A particle in a polyiamond of 46 triangles

·· ·· ·· ▲A ▼B ▲C ·· ▲D ·· ·· ··
▲E ·· ▲F ▼G ▲H ▼I ▲J ▼K ▲L ▼M ··
▼N ▲O ▼P ▲Q ▼R ▲S ▼T ▲U ▼V ▲W ··
▲X ▼Y ▲Z ▼a ▲b ▼c ▲d ▼e ▲f ▼g ▲h
▼i ·· ▼j ▲k ▼l ▲m ▼n ▲o ·· ·· ··
·· ·· ·· ▼p ▲q ▼r ▲s ▼t ·· ·· ··

These equilateral triangles of side 1 are joined along their common edges. Bound the lowest eigenvalue λ₁ of the continuum −∇² with hard walls. How much must be known about the higher levels?

Bounds are rounded outwards (lower ones down, upper ones up), and the tabulated levels μ are rounded down and Ritz values up. Gaps come from the printed bounds.

The area is 23√3/2, so Faber–Krahn gives λ₁ ≥ 0.9121. Along the three lattice directions, chord lengths ℓ are at most (6, 5, 5) in Y, b, c and d; (5, 5, 5) in O, P and S; (6, 5, 4) in Z, a and e. Each chord costs at least π²/ℓ², |∇ψ|² is 2/3 of the three squared derivatives' sum, and no triangle, listed or not, has a smaller Σ1/ℓ² than the first, so λ₁ ≥ (2π²/3)(1/36 + 1/25 + 1/25) ≥ 0.7091.

Crouzeix–Raviart functions are linear on each triangle and match only at edge midpoints. Their lowest level μ obeys μu = 16u − 4s, where s sums u over the other edges of an edge's two triangles. By Collatz–Wielandt, the largest s/u for any positive u on the 57 inner edges bounds μ from below:

edge | u | s | s/u ≤
AB | 10 | 24 + 12 = 36 | 3.600
AG | 24 | 10 + 30 + 49 = 89 | 3.709
BC | 12 | 10 + 33 = 43 | 3.584
CI | 33 | 12 + 56 + 55 = 123 | 3.728
DK | 22 | 48 + 34 = 82 | 3.728
EN | 7 | 23 | 3.286
FG | 30 | 24 + 36 + 49 = 109 | 3.634
FP | 36 | 30 + 42 + 63 = 135 | 3.750
GH | 49 | 24 + 30 + 56 + 73 = 183 | 3.735
HI | 56 | 33 + 49 + 73 + 55 = 210 | 3.750
HR | 73 | 49 + 56 + 81 + 88 = 274 | 3.754
IJ | 55 | 33 + 56 + 48 + 69 = 206 | 3.746
JK | 48 | 22 + 55 + 69 + 34 = 180 | 3.750
JT | 69 | 55 + 48 + 85 + 71 = 259 | 3.754
KL | 34 | 22 + 48 + 19 + 36 = 125 | 3.677
LM | 19 | 34 + 36 = 70 | 3.685
LV | 36 | 34 + 19 + 52 + 28 = 133 | 3.695
NO | 23 | 7 + 42 + 35 = 84 | 3.653
OP | 42 | 36 + 23 + 35 + 63 = 157 | 3.739
OY | 35 | 23 + 42 + 23 + 42 = 130 | 3.715
PQ | 63 | 36 + 42 + 81 + 77 = 236 | 3.747
QR | 81 | 73 + 63 + 77 + 88 = 301 | 3.717
Qa | 77 | 63 + 81 + 63 + 80 = 287 | 3.728
RS | 88 | 73 + 81 + 85 + 91 = 330 | 3.750
ST | 85 | 69 + 88 + 91 + 71 = 319 | 3.753
Sc | 91 | 88 + 85 + 87 + 81 = 341 | 3.748
TU | 71 | 69 + 85 + 52 + 60 = 266 | 3.747
UV | 52 | 36 + 71 + 60 + 28 = 195 | 3.750
Ue | 60 | 71 + 52 + 64 + 38 = 225 | 3.750
VW | 28 | 36 + 52 + 14 = 102 | 3.643
Wg | 14 | 28 + 16 + 8 = 52 | 3.715
XY | 23 | 35 + 7 + 42 = 84 | 3.653
Xi | 7 | 23 | 3.286
YZ | 42 | 35 + 23 + 63 + 36 = 157 | 3.739
Za | 63 | 77 + 42 + 36 + 80 = 235 | 3.731
Zj | 36 | 42 + 63 + 30 = 135 | 3.750
ab | 80 | 77 + 63 + 87 + 73 = 300 | 3.750
bc | 87 | 91 + 80 + 73 + 81 = 325 | 3.736
bl | 73 | 80 + 87 + 50 + 57 = 274 | 3.754
cd | 81 | 91 + 87 + 64 + 61 = 303 | 3.741
de | 64 | 60 + 81 + 61 + 38 = 240 | 3.750
dn | 61 | 81 + 64 + 51 + 33 = 229 | 3.755
ef | 38 | 60 + 64 + 16 = 140 | 3.685
fg | 16 | 14 + 38 + 8 = 60 | 3.750
gh | 8 | 14 + 16 = 30 | 3.750
jk | 30 | 36 + 50 + 25 = 111 | 3.700
kl | 50 | 73 + 30 + 25 + 57 = 185 | 3.700
kp | 25 | 30 + 50 + 12 = 92 | 3.680
lm | 57 | 73 + 50 + 51 + 39 = 213 | 3.737
mn | 51 | 61 + 57 + 39 + 33 = 190 | 3.726
mr | 39 | 57 + 51 + 19 + 18 = 145 | 3.718
no | 33 | 61 + 51 + 11 = 123 | 3.728
ot | 11 | 33 + 8 = 41 | 3.728
pq | 12 | 25 + 19 = 44 | 3.667
qr | 19 | 39 + 12 + 18 = 69 | 3.632
rs | 18 | 39 + 19 + 8 = 66 | 3.667
st | 8 | 11 + 18 = 29 | 3.625

So μ ≥ 16 − 4×229/61 = 60/61, from dn. Liu's bound 1/λ₁ ≤ 1/μ + (0.1893h)² allows for what such functions miss on triangles of side h. With h = 1 it gives λ₁ ≥ 0.9501. From above, take a continuous piecewise linear ψ with these values on the lattice with h = 1/2, where dots lie on the wall:

                 ·   ·   ·       ·
               ·   3   3   ·   ·   ·
     ·       ·   5   7   6   ·   2   ·   ·   ·
   ·   ·   ·   6  11  12  10   7   5   2   ·
 ·   0   ·   7  13  16  16  14  10   5   ·
   ·   2   7  13  18  19  18  14   9   4   ·
     ·   6  11  17  20  20  16  11   7   3   ·
   ·   2   7  13  18  19  17  11   6   3   1   ·
 ·   0   ·   7  13  16  15  11   ·   ·   ·   ·   ·
   ·   ·   ·   7  11  12  10   5   ·
     ·       ·   5   8   8   6   2   ·
               ·   3   4   4   2   ·
                 ·   ·   ·   ·   ·

With Σψ² = 7727 and Σψψ′ = 21370 over neighbouring pairs, λ₁ ≤ 32(23181 − 21370)/(23181 + 21370) ≤ 1.301. On finer meshes, the same two methods give:

h | edges | μ | lower | upper | gap/upper | time
1/2 | 252 | 1.143 | 1.131 | 1.290 | 12% | 10 ms
1/4 | 1056 | 1.1803 | 1.177 | 1.238 | 4.9% | 30 ms
1/8 | 4320 | 1.195 | 1.194 | 1.220 | 2.1% | 0.1 s
1/16 | 17472 | 1.20215 | 1.2019 | 1.2119 | 0.83% | 1.3 s (also bounding λ₂ to λ₅)

The finest mesh also proves λ₂ ≥ ρ = 2.68. For a normalized trial state u of energy Λ < ρ and a field σ with div σ = −Λu, let η² = ∫|σ − ∇u|². Lehmann–Goerisch gives 1/λ₁ ≤ 1/Λ + ρη²/(Λ²(ρ − Λ)).

degree | triangles | η² | lower | upper Λ | gap/upper | time
2 | 184 | 0.019 | 1.186 | 1.220 | 2.8% | 20 ms
4 | 184 | 0.0049 | 1.2010 | 1.20992 | 0.74% | 40 ms
2 | 340, graded | 0.00241 | 1.2045 | 1.20896 | 0.37% | 30 ms
4 | 496, graded | 2.3×10⁻⁵ | 1.206848 | 1.206890 | 0.0035% | 0.1 s

Keep degree 4 without grading, whose lowest Ritz values are 1.2100, 2.697, 3.068 and 4.495. With n states, ρ must bound level n + 1 and exceed the n-th of these.

n | source of ρ | ρ | λ₁ ≥ | gap/1.2100
1 | two equal discs (Krahn–Szegő) | 1.82 | 1.195 | 1.2%
1 | h = 1/2 | 2.52 | 1.2005 | 0.79%
1 | h = 1/4 | 2.63 | 1.2008 | 0.76%
1 | h = 1/16 | 2.68 | 1.2010 | 0.74%
2 | h = 1/16 | 3.04 | 1.2017 | 0.69%
4 | h = 1/16 | 5.31 | 1.2035 | 0.54%